Weighted Anderson clusters for the spin-½ Heisenberg sawtooth chain

Each cell n ∈ ℤ has spins aₙ and bₙ of length ½ (ħ = 1), and

H = Σₙ [aₙ·bₙ + bₙ·aₙ₊₁ + 0.5 aₙ·aₙ₊₁].

Bound the ground-state energy per cell, e, by sharing each coupling among its copies in a finite cluster, equally and then optimally.

Gaps come from the printed, rounded bounds.

If the translates of K add up to H, then e is at least K's lowest level. All bounds are verified and rounded outwards. On the consecutive sites a₁, b₁, a₂, equal shares give

K = a₁·b₁ + b₁·a₂ + (1/2) a₁·a₂.

For total spin ½, with a₁ + b₁ of length 0 or 1, the matrix is [[−3/4, √3/8], [√3/8, −1/2]]. The sectors of K begin at −0.875 for total spin ½ (2 multiplets) and 0.625 for 3/2 (1). So e ≥ −0.875.

On the consecutive sites a₁, b₁, a₂, b₂, a₃ (written a₁…a₃), equal shares give

K = (1/2) (a₁·b₁ + a₂·b₂ + b₁·a₂ + b₂·a₃) + (1/4) (a₁·a₂ + a₂·a₃).

The sectors of K begin at −0.8551 for total spin ½ (5 multiplets), −0.375 for 3/2 (4) and 0.625 for 5/2 (1). The lowest is a root of 128λ³ + 144λ² + 12λ − 15. So e ≥ −0.856.

The lowest multiplet has ⟨a₁·b₁⟩ = −0.59 and ⟨a₂·b₂⟩ = −0.37; ⟨b₁·a₂⟩ = −0.37 and ⟨b₂·a₃⟩ = −0.59. To first order, moving part of a positive coupling to a copy with a higher mean raises the level. Optimizing and rounding gives

K = 0.4 a₁·b₁ + 0.6 a₂·b₂ + 0.6 b₁·a₂ + 0.4 b₂·a₃ + 0.25 a₁·a₂ + 0.25 a₂·a₃.

The sectors of K begin at −0.8351 for total spin ½, −0.511 for 3/2 and 0.625 for 5/2. The lowest is a root of 160λ³ + 164λ² + 11λ − 12. So e ≥ −0.836.

Matrix-product states of bond dimension χ give e ≤ −0.773 (χ = 2), −0.7994 (χ = 4), −0.8009 (χ = 8) and −0.8011 (χ = 16 to 48). For 13 of the 23 clusters tried, picked by their results, the table has the lower bound with equal shares, that level's total spin, and the bound with optimized shares. A gap is the distance to −0.8011 as a fraction of |e| ≈ 0.8011.

cluster | spins | states | equal shares | total spin | gap | optimized | gap | time
a₁b₁a₂ | 3 | 8 | −0.875 | ½ | 9.2% | −0.875 | 9.2% | 0.01 s
a₁…b₂ | 4 | 16 | −0.875 | 0 | 9.2% | −0.875 | 9.2% | 0.01 s
a₁…a₃ | 5 | 32 | −0.856 | ½ | 6.9% | −0.836 | 4.4% | 0.01 s
a₁…b₃ | 6 | 64 | −0.854 | 0 | 6.6% | −0.836 | 4.4% | 0.02 s
a₁…a₄ | 7 | 128 | −0.844 | ½ | 5.4% | −0.821 | 2.5% | 0.03 s
a₁…b₄ | 8 | 256 | −0.844 | 0 | 5.4% | −0.821 | 2.5% | 0.1 s
a₁…a₅ | 9 | 512 | −0.837 | ½ | 4.5% | −0.814 | 1.6% | 0.06 s
a₁…b₅ | 10 | 1024 | −0.837 | 0 | 4.5% | −0.814 | 1.6% | 0.4 s
a₁…a₆ | 11 | 2048 | −0.832 | ½ | 3.9% | −0.8097 | 1.1% | 0.2 s
a₁…b₆ | 12 | 4096 | −0.832 | 0 | 3.9% | −0.8097 | 1.1% | 1 s
a₁…a₇ | 13 | 8192 | −0.828 | ½ | 3.4% | −0.8074 | 0.79% | 2 s
b₁…b₇ | 13 | 8192 | −0.851 | ½ | 6.2% | −0.8075 | 0.80% | 1 s
a₁…b₇ | 14 | 16384 | −0.829 | 0 | 3.5% | −0.8074 | 0.79% | 8 s

So −0.8074 ≤ e ≤ −0.8011. The lower bound comes from the row a₁…a₇, by a separate certificate that is not printed. Optimized, a₁…a₄ already beats the −0.828 of 13 spins with equal shares. On a₁…a₆ optimizing gains 0.0223. With the rest kept equal, reweighting aₙ·bₙ and bₙ·aₙ₊₁ alone recovers 97% of the unrounded gain; aₙ·aₙ₊₁ alone, under 0.1% (separate gains need not add up).

On a₁…a₇, the rounded shares below, listed from left to right, prove e ≥ −0.8076. This cluster's −0.8074 in the table above uses the shares before rounding. At the optimum, some state of the lowest level gives all copies of a term one mean. The means are uncertified.

term | copies' means at equal shares | new shares | common mean at the optimum | trial state
aₙ·bₙ | −0.66, −0.56, −0.49, −0.42, −0.35, −0.26 | 0.04, 0.15, 0.26, 0.28, 0.2, 0.07 | −0.444 | −0.442
bₙ·aₙ₊₁ | −0.26, −0.35, −0.42, −0.49, −0.56, −0.66 | 0.07, 0.2, 0.28, 0.26, 0.15, 0.04 | −0.444 | −0.437
aₙ·aₙ₊₁ | 0.18, 0.18, 0.18, 0.18, 0.18, 0.18 | 0.03, 0.09, 0.13, 0.13, 0.09, 0.03 | 0.160 | 0.155

Periodic rings have the uncertified energies per cell −0.8096 for 6 cells (below [−0.8074, −0.8011]), −0.807354 for 7 (inside) and −0.8059 for 8 (inside).

With coupling J on aₙ·aₙ₊₁, the cluster a₁…a₃ has these rounded best shares. The upper bounds use χ ≤ 16.

J | equal-share bound | shares of aₙ·bₙ | bₙ·aₙ₊₁ | aₙ·aₙ₊₁ | e ≥ | e ≤
0.25 | −0.910 | 0.4, 0.6 | 0.6, 0.4 | 0.125, 0.125 | −0.886 | −0.842
0.75 | −0.803 | 0.45, 0.55 | 0.55, 0.45 | 0.375, 0.375 | −0.791 | −0.766
1 | −0.75 | 0.5, 0.5 | 0.5, 0.5 | 0.5, 0.5 | −0.75 | −0.749999
1.5 | −0.983 | 0.35, 0.65 | 0.65, 0.35 | 0.75, 0.75 | −0.887 | −0.818